Thermal magnetization of the spin-½ XY antiferromagnet in a field on the kagome lattice with two types of bond at T = 10

The infinite kagome lattice has sites A, B and C in each cell (x,y). With a bare letter meaning cell 0, the bonds of type 1 are the translates of A–B, A–B(−1,0), A–C and A–C(0,−1); those of type 2 are the translates of B–C and B–C(1,−1). Each site has Pauli matrices X, Y, Z, and H is the sum of XᵢXⱼ + YᵢYⱼ over bonds of type 1, (1/2) XᵢXⱼ + (1/2) YᵢYⱼ over bonds of type 2 and −2 Zᵢ over sites. Bound ⟨Z₁⟩, where spin 1 is on A, in any equilibrium state at temperature T = 10 that has all of H's symmetries.

Bounds are rounded outwards (lower ones down, upper ones up), unless marked "about". Gaps come from the printed numbers.

In equilibrium no local operator a can lower the free energy, which gives the energy–entropy balance ⟨a†[H,a]⟩/T ≥ ⟨a†a⟩ ln(⟨a†a⟩/⟨aa†⟩). The right side is convex, and so at least its tangent (1 + t)⟨a†a⟩ − c⟨aa†⟩ whenever c ≥ eᵗ.

Number the nearby sites 2 = B, 3 = B(−1,0), 4 = C, 5 = C(0,−1), 6 = A(1,0), 7 = C(1,−1). Then [H, X₁] = −2iZ₁Y₂ − 2iZ₁Y₃ − 2iZ₁Y₄ − 2iZ₁Y₅ − 4iY₁ and [H, Z₁] = −2iY₁X₂ + 2iX₁Y₂ − 2iY₁X₃ + 2iX₁Y₃ − 2iY₁X₄ + 2iX₁Y₄ − 2iY₁X₅ + 2iX₁Y₅, and so on. Symmetry, with complex conjugation, reduces the averages needed below to m₁ = ⟨Z₁⟩, m₂ = ⟨X₁X₂⟩, m₃ = ⟨Z₁Z₂⟩, m₄ = ⟨X₂X₄⟩, m₅ = ⟨X₁X₆⟩, m₆ = ⟨X₁X₇⟩, m₇ = ⟨X₂X₃⟩ and m₈ = ⟨X₂X₅⟩. Each inequality is scaled to whole numbers.

For a lower bound:
a = X₁ + iY₁ has ⟨a†a⟩ = 2 − 2m₁, ⟨aa†⟩ = 2 + 2m₁ and ⟨a†[H,a]⟩ = −8 + 8m₁ − 16m₂, and with t = −1/8, c = 23/26 gives −203 + 1123m₁ − 416m₂ ≥ 0.
a = X₂ − X₁Z₂ − iY₁ + iZ₁Y₂ has ⟨a†a⟩ = 4 − 4m₃, ⟨aa†⟩ = 4 + 4m₃ and ⟨a†[H,a]⟩ = −16m₂ − 8m₄, and with t = 1/4, c = 9/7 gives 5 − 56m₂ + 355m₃ − 28m₄ ≥ 0.
a = Z₂ − iX₁Y₂ + iY₁X₂ − Z₁ has ⟨a†a⟩ = 4 − 8m₂ − 4m₃, ⟨aa†⟩ = 4 + 8m₂ − 4m₃ and ⟨a†[H,a]⟩ = 16 − 60m₂ − 16m₃ + 8m₅ + 4m₆ + 8m₇ + 8m₈, and with t = 1, c = 11/4 gives 23 + 160m₂ − 23m₃ + 4m₅ + 2m₆ + 4m₇ + 4m₈ ≥ 0.
Added with weights 6, 1, 16, these make −845 + 6738m₁ + 8m₂ − 13m₃ − 28m₄ + 64m₅ + 32m₆ + 64m₇ + 64m₈ ≥ 0. As no m exceeds 1 in size, m₁ ≥ 286/3369, about 0.085.

For an upper bound:
a = X₂ − X₁Z₂ − iY₁ + iZ₁Y₂ has ⟨a†a⟩ = 4 − 4m₃, ⟨aa†⟩ = 4 + 4m₃ and ⟨a†[H,a]⟩ = −16m₂ − 8m₄, and with t = 1/8, c = 17/15 gives 1 − 48m₂ + 271m₃ − 24m₄ ≥ 0.
a = X₁ − iY₁ has ⟨a†a⟩ = 2 + 2m₁, ⟨aa†⟩ = 2 − 2m₁ and ⟨a†[H,a]⟩ = 8 + 8m₁ − 16m₂, and with t = 1/2, c = 5/3 gives 17 − 83m₁ − 24m₂ ≥ 0.
a = Z₂ − iX₁Y₂ + iY₁X₂ − Z₁ has ⟨a†a⟩ = 4 − 8m₂ − 4m₃, ⟨aa†⟩ = 4 + 8m₂ − 4m₃ and ⟨a†[H,a]⟩ = 16 − 60m₂ − 16m₃ + 8m₅ + 4m₆ + 8m₇ + 8m₈, and with t = 1, c = 11/4 gives 23 + 160m₂ − 23m₃ + 4m₅ + 2m₆ + 4m₇ + 4m₈ ≥ 0.
Added with weights 1, 65, 10, these make 1336 − 5395m₁ − 8m₂ + 41m₃ − 24m₄ + 40m₅ + 20m₆ + 40m₇ + 40m₈ ≥ 0. As no m exceeds 1 in size, m₁ ≤ 1549/5395, about 0.287.

Imposing this for every a on k connected sites, at 12 equally spaced t up to ±0.6875, with stationarity and positive density matrices on k + 1 sites, is a semidefinite program. Gaps are relative to the last interval's midpoint, 0.191.
k | shapes of k sites | unknown averages | m₁ ≥ | m₁ ≤ | gap | time
1 | 2 | 6 | −0.145 | 0.407 | 289% | 0.1 s
2 | 2 | 35 | 0.135 | 0.237 | 53% | 0.4 s
3 | 6 | 215 | 0.157 | 0.225 | 36% | 12 s

At k = 3, the range is [−1.000, 1.000] without the balance inequalities, [0.157, 0.343] with only the negative t, [0.136, 0.225] with only the positive t, and [0.156, 0.225] with four t up to ±0.5625. Leaving out stationarity gives [0.154, 0.226]. At other temperatures, with the t spaced to suit, it is [0.047, 0.053] at T = 40, [0.089, 0.109] at T = 20, [0.232, 0.439] at T = 5 and [0.247, 0.703] at T = 5/2.